Bazley's bounds for two particles on a sphere, with Rydberg-dressed repulsion

Two spin-½ fermions on the surface of a sphere in ℝ³ have H = −½(∇₁² + ∇₂²) + V, with V = 80/(1 + r⁶) along the chord r, for unit radius. E is the lowest level of symmetry ³Pᵉ, whose states are functions of r times x₁y₂ − x₂y₁.

Bounds are rounded outwards (lower ones down, upper ones up). Gaps come from the printed numbers.

Write the state as f(r) times the free state with orbital momenta 1 and 1. On f, H = 2 + K + V, and means ⟨…⟩ have the weight r³(4 − r²) on [0, 2]. Here Krᵏ = ¼k(k + 6) rᵏ − k(k + 2) rᵏ⁻², so Kr² = −8 + 4r². ⟨Krᵏ⟩ = 0 gives ⟨r²⟩ = 2, ⟨r⁴⟩ = 24/5, ⟨r⁶⟩ = 64/5, ⟨r⁸⟩ = 256/7 and ⟨r¹⁰⟩ = 768/7.

K has eigenfunctions f₀ = 1 and f₁ = 1 − (1/2)r², at 0 and 4, and ⟨f₁²⟩ = ⟨1 − r² + (1/4)r⁴⟩ = 1 − 2 + 6/5 = 1/5. If P projects on the first n, Schwarz's inequality gives Bazley's V ≥ P(PV⁻¹P)⁻¹P. K plus this smaller operator is an n × n matrix with all other levels untouched, so its levels are lower bounds. V⁻¹ = (1 + r⁶)/80 needs
⟨f₀|1 + r⁶|f₀⟩ = ⟨1 + r⁶⟩ = 1 + 64/5 = 69/5
⟨f₀|1 + r⁶|f₁⟩ = ⟨1 − (1/2)r² + r⁶ − (1/2)r⁸⟩ = 1 − 1 + 64/5 − 128/7 = −192/35
⟨f₁|1 + r⁶|f₁⟩ = ⟨1 − r² + (1/4)r⁴ + r⁶ − r⁸ + (1/4)r¹⁰⟩ = 27/7.
Normalized, V⁻¹ ≈ [[0.1725, −0.1533], [−0.1533, 0.2411]], which is inverted before rounding.
n = 1 gives the level 80/(69/5) ≈ 5.797, but f₁ stays at 4, so only E − 2 ≥ 4.
For n = 2, inverting and adding K gives [[13.3376, 8.4832], [8.4832, 13.5438]], with lowest eigenvalue 13.4407 − √(0.1031² + 8.4832²) ≈ 4.957 < 10, so E − 2 ≥ 4.956.

Rayleigh–Ritz in the same functions gives upper bounds. Here are the bounds on E − 2, with gaps relative to V's shift of this level, about 5.27.
n | lower | upper | gap
1 | 4.000 | 18.370 | 273%
2 | 4.956 | 6.122 | 22%
4 | 5.2652 | 5.2738 | 0.16%
8 | 5.269147 | 5.269197 | 0.00095%
16 | 5.2691868966 | 5.2691868988 | 4.2×10⁻⁸%
Altogether 7.2691868966 ≤ E ≤ 7.2691868988.